An electron in a disc with a harmonic potential: local-energy bounds

In effective atomic units, H = −½∇² + 0.005r² acts in the 2D continuum region r < 5, with ψ = 0 at r = 5. States go as e^(imφ). Bound E, the lowest level with m = −1, from both sides. Levels are counted within that sector.

Bounds, including intermediate ones, are rounded outwards (lower ones down, upper ones up). Gaps and shortfalls come from the printed numbers.

Since 0.005r² ≥ 0, and the lowest level without it is at least 0.2936, E ≥ 0.2936.

Put r = 5x and write the radial function as r f(x). On 0 < x < 1,
  Hf = [−4x f″ − 12f′ + 25x³ f]/(200x).
The boundary condition is f(1) = 0. If f > 0 inside, E lies between the extremes of the local energy e = Hf/f (Barta). For e to stay finite, f needs f′(0) = 0 and f″(1) = −3f′(1).

For f = a₀ + a₁x + a₂x² + a₃x³ that means a₁ = 0, a₀ + a₁ + a₂ + a₃ = 0 and 3a₁ + 8a₂ + 15a₃ = 0, so f = 7 − 15x² + 8x³ = (1 − x)(7 + 7x − 8x²). Then e = (96 + 35x² + 35x³ − 40x⁴)/(280 + 280x − 320x²), which is least near x = 0.30 and greatest at x = 1, so 0.297 ≤ E ≤ 0.525.

Degree 5 allows:
  f = (1 − x)(8 + 8x − 7x² − 9x³ + 6x⁴) = 8 − 15x² − 2x³ + 15x⁴ − 6x⁵,
  f′ = −30x − 6x² + 60x³ − 30x⁴,
  f″ = −30 − 12x + 180x² − 120x³,
  200x·Hf = 480x + 120x² − 1240x³ + 840x⁴ − 375x⁵ − 50x⁶ + 375x⁷ − 150x⁸,
  e = (96 + 120x − 128x² + 40x³ − 35x⁴ − 45x⁵ + 30x⁶)/(320 + 320x − 280x² − 360x³ + 240x⁴).
Expand both polynomials in x^j(1 − x)^(6 − j):
j | numerator | denominator | ratio
0 | 96 | 320 | 0.3000
1 | 696 | 2240 | 0.3107
2 | 1912 | 6120 | 0.3124
3 | 2648 | 8120 | 0.3261
4 | 1957 | 5480 | 0.3571
5 | 669 | 1800 | 0.3717
6 | 78 | 240 | 0.3250
The denominators are positive, so f has no other zero and e is a weighted mean of the ratios. Rows 0 and 5 prove 0.3000 ≤ E ≤ 0.3717. Subdivision sharpens that to 0.3000 ≤ E ≤ 0.3519, with e least at x = 0.

Degree 8 does better:
  f = (1 − x)(80 + 80x − 87x² − 87x³ + 43x⁴ + 77x⁵ − 64x⁶ + 14x⁷) = 80 − 167x² + 130x⁴ + 34x⁵ − 141x⁶ + 78x⁷ − 14x⁸,
  f′ = −334x + 520x³ + 170x⁴ − 846x⁵ + 546x⁶ − 112x⁷,
  f″ = −334 + 1560x² + 680x³ − 4230x⁴ + 3276x⁵ − 784x⁶,
  200x·Hf = 5344x − 10480x³ − 4760x⁴ + 22897x⁵ − 19656x⁶ + 7730x⁷ + 850x⁸ − 3525x⁹ + 1950x¹⁰ − 350x¹¹,
  e = (5344 + 5344x − 5136x² − 9896x³ + 13001x⁴ − 6655x⁵ + 1075x⁶ + 1925x⁷ − 1600x⁸ + 350x⁹)/(16000 + 16000x − 17400x² − 17400x³ + 8600x⁴ + 15400x⁵ − 12800x⁶ + 2800x⁷).
Expand both polynomials in x^j(1 − x)^(9 − j):
j | numerator | denominator | ratio
0 | 5344 | 16000 | 0.33400
1 | 53440 | 160000 | 0.33400
2 | 230000 | 686600 | 0.33498
3 | 552680 | 1652800 | 0.33439
4 | 818377 | 2450800 | 0.33392
5 | 777574 | 2324400 | 0.33453
6 | 474945 | 1417800 | 0.33499
7 | 180950 | 540400 | 0.33484
8 | 39380 | 117600 | 0.33486
9 | 3752 | 11200 | 0.33500
Rows 4 and 9 prove 0.33392 ≤ E ≤ 0.33500.

The next level in the sector is Δ ≈ 0.692 higher. Polynomials fitted to flatten e about a numerical solution's energy, checked exactly, give:
degree | lower | upper | gap/Δ | seconds
5 | 0.323 | 0.347 | 0.035 | 0.007
7 | 0.3339 | 0.3352 | 0.0019 | 0.01
9 | 0.334543 | 0.334578 | 5.1e-5 | 0.01
11 | 0.33456039 | 0.33456113 | 1.1e-6 | 0.02
14 | 0.33456075950 | 0.33456076002 | 7.5e-10 | 0.03

At E ≈ 0.3346 the eigenfunction's series begins 1 − 2.09x² + 1.72x⁴, and f/80 begins 1 − 2.09x² + 1.63x⁴ + 0.425x⁵. The printed f of degree 8 has ⟨r⟩ ≈ 2.708, against 2.708 for the eigenfunction (both uncertified). Its bounds are 0.0016 Δ apart, while its mean energy is only 4.8e-8 Δ above E (from unrounded values). The comparison bound falls short of the best upper bound by 0.059 Δ (potential's minimum).

Local-energy bounds on the same level with ∂ψ/∂r = −σψ at r = 5:
σ | lower | upper
0 | 0.14251 | 0.14252
0.2 | 0.18423 | 0.18424
2 | 0.29086 | 0.29087
∞ (ψ = 0) | 0.33456 | 0.33457